Building the Kantorovich potential of three atoms on 6 sites of a square lattice

A finite lattice model has three atoms, at most one per site. The sites are A (1,0), B (0,1), C (1,1), D (0,2), E (1,2), F (2,2):

    A
  B C
  D E F

The soft-core pair energy 100/(1 + r⁶/27) is rounded to w = 96, 77, 30, 18 at squared distances r² = 1, 2, 4, 5. The mean occupations are ρ = A 0.35, B 0.3, C 0.45, D 0.4, E 0.6, F 0.9. A plan is a mixture of configurations (lists of occupied sites) with these means, and V is the least mean repulsion of any plan. No quantum state with these occupations has less.

The pair energies are
   B  C  D  E  F
A 77 96 18 30 18
B    96 96 77 18
C       77 96 77
D          96 30
E             96

Given any potential u on the sites, call a configuration's repulsion minus its sum of u its net energy. If c is the lowest of the 20 net energies, averaging gives V ≥ c + Σ u_i ρ_i. Start from the Hartree potential Σ_{j≠i} w_ij ρ_j, rounded: u = A 108, B 171, C 220, D 154, E 202, F 116. The lowest is BCE, with c = 269 − 171 − 220 − 202 = −324, so V ≥ −324 + 475.3 = 151.3.

If every lowest configuration has at most k atoms in a set S, but ρ(S) > k, raising u on S by δ gains δ(ρ(S) − k), until a fuller configuration ties. Each step scans many sets for an S with a large gain. It lists the configurations that are lowest, then one that ties with them soonest and its present net energy.
1. S = EF has ρ = 1.5 but gets 1 from BCE. BEF has 2 there, at 191 − 171 − 202 − 116 = −298, so δ = 26. Now u = (108, 171, 220, 154, 228, 142), c = −350, V ≥ 164.3.
2. S = CDF has ρ = 1.75 but gets 1 from BCE, BEF. BCF has 2 there, at 191 − 171 − 220 − 142 = −342, so δ = 8. Now u = (108, 171, 228, 162, 228, 150), c = −358, V ≥ 170.3.
3. S = ACEF has ρ = 2.3 but gets 2 from BCE, BCF, BEF. ACE has 3 there, at 222 − 108 − 228 − 228 = −342, so δ = 16. Now u = (124, 171, 244, 162, 244, 166), c = −390, V ≥ 175.1.
4. S = D has ρ = 0.4 but gets none from ACE, AEF, BCE, BCF, BEF. CDF has 1 there, at 184 − 244 − 162 − 166 = −388, so δ = 2. Now u = (124, 171, 244, 164, 244, 166), c = −390, V ≥ 175.9.
5. S = ABD has ρ = 1.05 but gets 1 from ACE, AEF, BCE, BCF, BEF, CDF. ADE has 2 there, at 144 − 124 − 164 − 244 = −388, so δ = 2. Now u = (126, 173, 244, 166, 244, 166), c = −392, V ≥ 176.

The lowest configurations can now be mixed into ρ, and such a plan attains the bound:
probability | configuration | repulsion | sum of u
0.35 | CDF | 77 + 77 + 30 = 184 | 576
0.3 | AEF | 30 + 18 + 96 = 144 | 536
0.2 | BEF | 77 + 18 + 96 = 191 | 583
0.05 | ADE | 18 + 30 + 96 = 144 | 536
0.05 | BCE | 96 + 77 + 96 = 269 | 661
0.05 | BCF | 96 + 18 + 77 = 191 | 583
Hence V = 0.35·184 + 0.3·144 + 0.2·191 + 0.05·144 + 0.05·269 + 0.05·191 = 176, which is 61.54 below the mean field, Σ_{i<j} w_ij ρ_i ρ_j = 237.54. Relative to that 61.54, the gap was 40% initially, 19% after step 1, 1.5% after step 3 and 0.16% after step 4.